Heat-bath dynamics of the paths of a 3-state Markov chain

A doubly infinite sequence of the letters a, b, c is a stationary Markov chain, whose transition matrix is [[3,1,0], [2,1,1], [1,2,1]]/4. At rate 1 each site is redrawn given all the others. Bound the generator's gap Δ in equilibrium.

All bounds are rounded outwards (lower ones down, upper ones up). The percentage width comes from the printed bounds, as does the percentage after “at least”, which is rounded down.

Minus the generator is H = Σhᵢ, with projectors hᵢ = 1 − (conditional average over site i). In each context, with a dot for that site, the odds of a:b:c are
9:2:0 in a·a
3:1:0 in a·b
6:2:1 in b·a
2:1:2 in b·b
0:1:1 in b·c
3:4:1 in c·a
1:2:2 in c·b
0:2:1 in c·c
Elsewhere its value is forced.
The moves connect all fillings of 2 or more sites, so only constants are invariant.

Path coupling gives Δ ≥ κ if a one-site difference between two copies always heals faster, by κ, than it spreads. The same update rule extends to forbidden configurations, so the copies may pass through those. The difference heals at rate 1, and spreads at the total variation by which it shifts a neighbour's law. When the site beyond is a, b, c, that is:
difference | left | right | worst total
a/b | 3/44, 13/45, 11/40 | 5/33, 2/5, 1/2 | 71/90
a/c | 9/11, 2/3, 3/8 | 39/88, 11/20, 1/3 | 301/220
b/c | 3/4, 2/5, 4/15 | 7/24, 1/5, 1/6 | 25/24
So κ = 1 − 301/220 = −81/220, which fails.

On 2 free sites (in parentheses) between fixed ones, the slowest blocks of H are
a(aa,ab,ba,bb,bc)b: [[95,−55,−40,0,0], [−165,220,0,−55,0], [−180,0,312,−44,−88], [0,−165,−88,341,−88], [0,0,−88,−44,132]]/220, characteristic polynomial x(x − 1)(x − 2)(176x² − 352x + 119), eigenvalues 0, (44 − √627)/44, 1, (44 + √627)/44, 2
a(ab,bb,bc)c: [[1,−1,0], [−3,5,−2], [0,−2,2]]/4, characteristic polynomial x(8x² − 16x + 5), eigenvalues 0, (4 − √6)/4, (4 + √6)/4
b(aa,ab,ba,bb,bc,ca,cb,cc)b: [[105,−45,−40,0,0,−20,0,0], [−135,243,0,−36,0,0,−72,0], [−120,0,248,−36,−72,−20,0,0], [0,−72,−72,288,−72,0,−72,0], [0,0,−72,−36,198,0,0,−90], [−120,0,−40,0,0,304,−72,−72], [0,−72,0,−36,0,−36,216,−72], [0,0,0,0,−90,−36,−72,198]]/180, characteristic polynomial x(x − 2)³(1125x⁴ − 4500x³ + 6400x² − 3800x + 783), eigenvalues 0, 0.465, 0.842, 1.16, 1.54, …

A short certificate, checked exactly, is M = {h₁,h₂} + ΣᵢΣ_P aᵢ(P) Pᵢ ≥ 0, where h = ΣP, with one projector P for each context:
context | a₁, a₂ | 1 − Σa
a·a | 0.57, 0.33 | 0.1
a·b | 0.55, 0.35 | 0.1
b·a | 0.67, 0.23 | 0.1
b·b | 0.31, 0.59 | 0.1
b·c | 0.2, 0.7 | 0.1
c·a | 0.5, 0.4 | 0.1
c·b | 0.22, 0.68 | 0.1
c·c | 0.35, 0.55 | 0.1
The anticommutators have total weight 1 at distance 1, as in H², and farther terms commute and have products ≥ 0. So the translates of M add up to at most H² − 0.1H, and Δ ≥ 0.1.

The transfer matrix on a, b, c is [[3,1,0], [2,1,1], [1,2,1]]/4. From (x − 1)(16x² − 4x − 1) = 0 its top eigenvalue is 1, with left vector (7, 3, 1) and right (1, 1, 1). So P(aa) = 21/44, P(ab) = 7/44, P(ba) = 3/22, P(bb) = 3/44, P(bc) = 3/44, P(ca) = 1/44, P(cb) = 1/22, P(cc) = 1/44.

Upper bounds. A test function Σₓe^(ikx)uₓ gives Δ ≤ f/S, its Dirichlet form over its variance, per site. Below, [w] is 1 where the string w occurs and 0 elsewhere. For u = [a] − [c] at k = 0, f sums probability × rate × |change|² over one direction of each move that contributes: a(b→a)a 7/88 × 9/11 × 1; a(b→a)b 7/176 × 3/4 × 1; b(b→a)a 3/88 × 2/3 × 1; b(b→a)b 3/176 × 2/5 × 1; b(c→a)a 3/176 × 2/3 × 4; b(c→a)b 3/88 × 2/5 × 4; b(c→b)a 3/176 × 2/9 × 1; b(c→b)b 3/88 × 1/5 × 1; b(c→b)c 3/176 × 1/2 × 1; c(b→a)a 1/44 × 3/8 × 1; c(b→a)b 1/88 × 1/5 × 1; c(c→a)a 1/176 × 3/8 × 4; c(c→a)b 1/88 × 1/5 × 4; c(c→b)a 1/176 × 1/2 × 1; c(c→b)b 1/88 × 2/5 × 1; c(c→b)c 1/176 × 2/3 × 1. S is the Fourier sum of the covariances at all distances, and both come from unrounded values. The best few distinct bounds from each length of string, with k the best multiple of π/2 or π/3 for each u:
u | mean | covariance at distance 0, 1, … | k | S | f | Δ ≤
[a] | 7/11 | 28/121, 35/484, 63/1936 | 0 | 644/1331 | 0.1647 | 0.341
[c] | 1/11 | 10/121, 7/484, 17/1936 | 0 | 186/1331 | 0.0597 | 0.428
[a] − [b] | 4/11 | 94/121, 57/484, 151/1936 | 0 | 1678/1331 | 0.601 | 0.477
[a] − [c] | 6/11 | 52/121, 87/484, 139/1936 | 0 | 1372/1331 | 0.283 | 0.275
[aa] | 21/44 | 483/1936, 63/484, 315/7744 | 0 | 0.652 | 0.335 | 0.514
[bc] | 3/44 | 123/1936, −9/1936, 15/3872 | 0 | 0.06466 | 13/330 | 0.610
[aaa] | 63/176 | 0.230, 0.140, 567/7744 | 0 | 0.7368 | 0.4871 | 0.662
[abc] | 7/176 | 0.0382, −49/30976, −49/30976 | π | 0.03964 | 899/25344 | 0.895
Optimizing u on 2, 3, 4, 5, 6 sites (5, 13, 34, 89, 233 parameters, 0.2 s) gives Δ ≤ 0.273, 0.2648, 0.2642, 0.2641, 0.2641 at k = 0.

Lower bounds. Let εₘ be the least nonzero level of m consecutive terms with the worst fixed boundary. Terms more than 1 apart commute, so their products are ≥ 0, and ‖h‖ ≤ 1. Squaring the block and adding its translates, as Knabe did, then gives Δ ≥ (mεₘ − 1)/(m − 1). Gosset and Mozgunov's weights j(m + 1 − j) on the terms give (28/27)(ε₆ − 3/28) at m = 6. More flexibly, a semidefinite program makes Σᵢⱼhᵢhⱼ/(m − |i − j|) − γΣhᵢ/m + Y⊗1 − 1⊗Y ≥ 0 on the block, where Y acts on the excited states of m − 1 terms, within each class of strings that they connect. Over all translates Y cancels and only distant products are missing, so H² ≥ γH and Δ ≥ γ.
m | largest matrix | εₘ ≥ | that boundary | Knabe | Gosset–Mozgunov | unknowns in Y | γ | seconds
2 | 8 | 0.3876 | a…c | none | none | 16 | 0.129 | 0.04
3 | 21 | 0.3593 | b…b | 0.0389 | 0.0823 | 155 | 0.240 | 0.07
4 | 55 | 0.3226 | b…b | 0.0968 | 0.145 | 1180 | 0.2582 | 0.7
5 | 144 | 0.2993 | b…c | 0.124 | 0.171 | 8394 | 0.2621 | 99
6 | 377 | 0.2861 | b…c | 0.143 | 0.185 | – | not run | 0.4

What mattered at m = 4. Each version of that inequality is limited by a worst block state (uncertified), whose products at distance 0, 1, … add up to about the best γ, in units of its energy. With Y = 0 it has 12, 30, 38, 20% of its energy on successive terms, whereas Y forces equal shares.
version | % of its energy in the leading contexts | products by distance | γ
Y = 0 | b·b: 35, b·a: 22, a·a: 13, c·b: 10, the rest: 20 | 1.000, −0.915, 0.021, 0.0003 | 0.106
no products beyond distance 1 | b·b: 28, b·a: 24, a·a: 12, c·a: 11, the rest: 25 | 1.000, −0.808 | 0.191
full | b·b: 29, b·a: 25, a·a: 15, c·a: 9, the rest: 22 | 1.000, −0.768, 0.024, 0.003 | 0.2582

So 0.2621 ≤ Δ ≤ 0.2641, a width of 0.76% of the upper bound. The level ε₆ exceeds Δ by at least 8.3%.